19 strictly correlated electrons in a harmonic dot

In the continuous plane, 19 electrons have the angle-averaged density ρ of oscillator orbitals of unit length. By radial nodes and angular momentum, the occupations are 1 in (0, 0), 2 in (0, 1), 1 in (1, 0), 2 in (0, 2), 2 in (1, 1), 2 in (0, 3), 1 in (2, 0), 2 in (1, 2), 2 in (0, 4), 2 in (2, 1) and 2 in (1, 3). Pairs at distance d repel with w = 1/d − 1/√(d² + 16). V is the least mean repulsion of any plan, a joint distribution of the 19 positions with density ρ.

Bounds on V are rounded outwards (lower ones down, upper ones up), and percentages come from the printed numbers unless stated otherwise.

A first bound uses only ∫r²ρ = 1·1 + 2·2 + 1·3 + 2·3 + 2·4 + 2·4 + 1·5 + 2·5 + 2·5 + 2·6 + 2·6 = 79. As Σ_{i<j} d² = 19Σ|r_i|² − |Σr_i|², the mean d² of the 171 pairs is at most (1/9)·79 ≈ 8.78, and since w is falling and convex in d², V is at least 171 times w at that d²: V ≥ 23.3.

Upper bounds. The mean number N(r) within r is 1, 2, … at r = 0.557, 0.790, 0.979, 1.14, 1.29, 1.42, 1.55, 1.67, 1.80, 1.93, 2.06, 2.20, 2.33, 2.46, 2.60, 2.75, 2.92, 3.16. Cut ρ into 1900 thin annuli of equal weight, deal them into 100 equally likely configurations, optimize each one's angles and rotate it at random. Placing electrons at N(r) = t, 1 + t, 2 + t, … for 0 < t < 1 gives V ≤ 42.415, the zigzag t, 2 − t, 2 + t, 4 − t, 4 + t, … gives 42.327, and annealing the deal gives 42.260 (14 s).

Lower bounds. Suppose w ≥ g = u(r) + u(r′) + Σ_{l≤L} K_l(r, r′) cos lθ at all radii and mutual angles θ, where each kernel K_l is positive semidefinite. Summed over all pairs and self-pairs, its term is a sum of squared multipole moments, which average at least those of ρ (zero for l > 0). So V ≥ 18∫ρu + ½∬ρρK₀ − ½Σ∫ρK_l(r, r). A semidefinite program finds g in 20 radial splines, and interval arithmetic checks it everywhere, lowering it slightly where needed. Gaps to the best plan are relative to its repulsion:
L | unknowns | V ≥ | gap | time | g at r = r′ = 1.9
0 | 210 | 19.735 | 53% | 5 s | 0.082
1 | 420 | 31.472 | 26% | 7 s | 0.164 + 0.132 cos θ
2 | 630 | 37.139 | 12% | 8 s | 0.224 + 0.224 cos θ + 0.081 cos 2θ
3 | 840 | 39.878 | 5.6% | 8 s | 0.269 + 0.295 cos θ + 0.138 cos 2θ + 0.052 cos 3θ
4 | 1050 | 41.191 | 2.5% | 9 s | 0.299 + 0.340 cos θ + 0.176 cos 2θ + 0.082 cos 3θ + 0.029 cos 4θ
6 | 1470 | 42.079 | 0.43% | 16 s | 0.338 + 0.405 cos θ + 0.230 cos 2θ + 0.126 cos 3θ + 0.065 cos 4θ + 0.029 cos 5θ + 0.010 cos 6θ
8 | 1890 | 42.201 | 0.14% | 22 s | 0.352 + 0.429 cos θ + 0.251 cos 2θ + 0.144 cos 3θ + 0.080 cos 4θ + 0.041 cos 5θ + 0.019 cos 6θ + 0.007 cos 7θ + 0.002 cos 8θ
12 | 2730 | 42.202 | 0.14% | 49 s | 0.352 + 0.430 cos θ + 0.251 cos 2θ + 0.145 cos 3θ + 0.080 cos 4θ + 0.042 cos 5θ + 0.020 cos 6θ + 0.008 cos 7θ + 0.002 cos 8θ
Terms of g under 0.0005 in size are left out.

So 42.202 ≤ V ≤ 42.260. What follows is uncertified. In the best plan, multipole fluctuations account for 3% of the unrounded gap (l = 0), 8% (l = 1), 4% (l = 2), 5% (l = 3), 3% (l = 4), 3% (l = 5) and 2% (l = 6). The rest is any other l, w − g on the plan's pairs, and discretization.

The bound's derivative approximates the Kantorovich potential v = δV/δρ; a trap −v would balance the repulsion. The last three columns are averages over the best plan, for an electron at r and for the count within r:
r | N(r) | ρ | v − v(3.6) | outward force | distance to nearest neighbour | count's variance
0.25 | 0.19 | 1.0 | 5.57 | 0.31 | 0.99 | 0.2
0.43 | 0.59 | 1.0 | 5.48 | 0.61 | 1.0 | 0.2
0.9 | 2.56 | 0.95 | 5.01 | 1.3 | 1.0 | 0.5
1.2 | 4.39 | 0.91 | 4.54 | 1.8 | 1.0 | 0.3
1.5 | 6.64 | 0.85 | 3.98 | 2.0 | 1.1 | 0.3
1.7 | 8.24 | 0.74 | 3.56 | 2.2 | 1.1 | 0.5
2 | 10.54 | 0.59 | 2.89 | 2.3 | 1.2 | 0.5
2.3 | 12.77 | 0.52 | 2.21 | 2.2 | 1.3 | 0.8
2.5 | 14.27 | 0.47 | 1.77 | 2.1 | 1.3 | 0.6
2.8 | 16.33 | 0.34 | 1.18 | 1.8 | 1.4 | 0.3
3.3 | 18.38 | 0.11 | 0.374 | 1.4 | 1.7 | 0.4
3.6 | 18.81 | 0.036 | 0 | 1.1 | 1.8 | 0.2

How closely the rounded series for g follow w at r = r′ = 1.9 (rounded and not yet lowered, they can slightly exceed it):
θ | w | L = 1 | L = 2 | L = 4 | L = 12
15° | 1.768 | 0.292 | 0.511 | 0.852 | 1.135
30° | 0.774 | 0.278 | 0.458 | 0.667 | 0.746
45° | 0.453 | 0.257 | 0.382 | 0.452 | 0.451
60° | 0.300 | 0.230 | 0.296 | 0.285 | 0.301
75° | 0.216 | 0.198 | 0.212 | 0.191 | 0.215
90° | 0.165 | 0.164 | 0.143 | 0.152 | 0.163
105° | 0.132 | 0.130 | 0.096 | 0.131 | 0.132
120° | 0.111 | 0.098 | 0.072 | 0.109 | 0.111
150° | 0.088 | 0.050 | 0.071 | 0.078 | 0.087
180° | 0.082 | 0.032 | 0.081 | 0.082 | 0.080

Each program's dual is a relaxed pair distribution. In any plan 19 + 2⟨Σ_{i<j} cos lθ⟩ is a mean square, but these distributions need to keep it nonnegative only for l ≤ L:
l | L = 1 | L = 2 | L = 4 | L = 12 | plan
1 | 0.1 | 0.2 | 0.1 | 0.05 | 0.1
2 | −314 | 0.4 | 1.2 | 0.7 | 0.5
3 | 71 | −300 | 0.6 | 3 | 3
4 | 337 | 88 | 4 | 1.6 | 1.5
5 | −64 | 47 | −253 | 0.8 | 1.7
6 | −272 | 297 | 106 | 22 | 22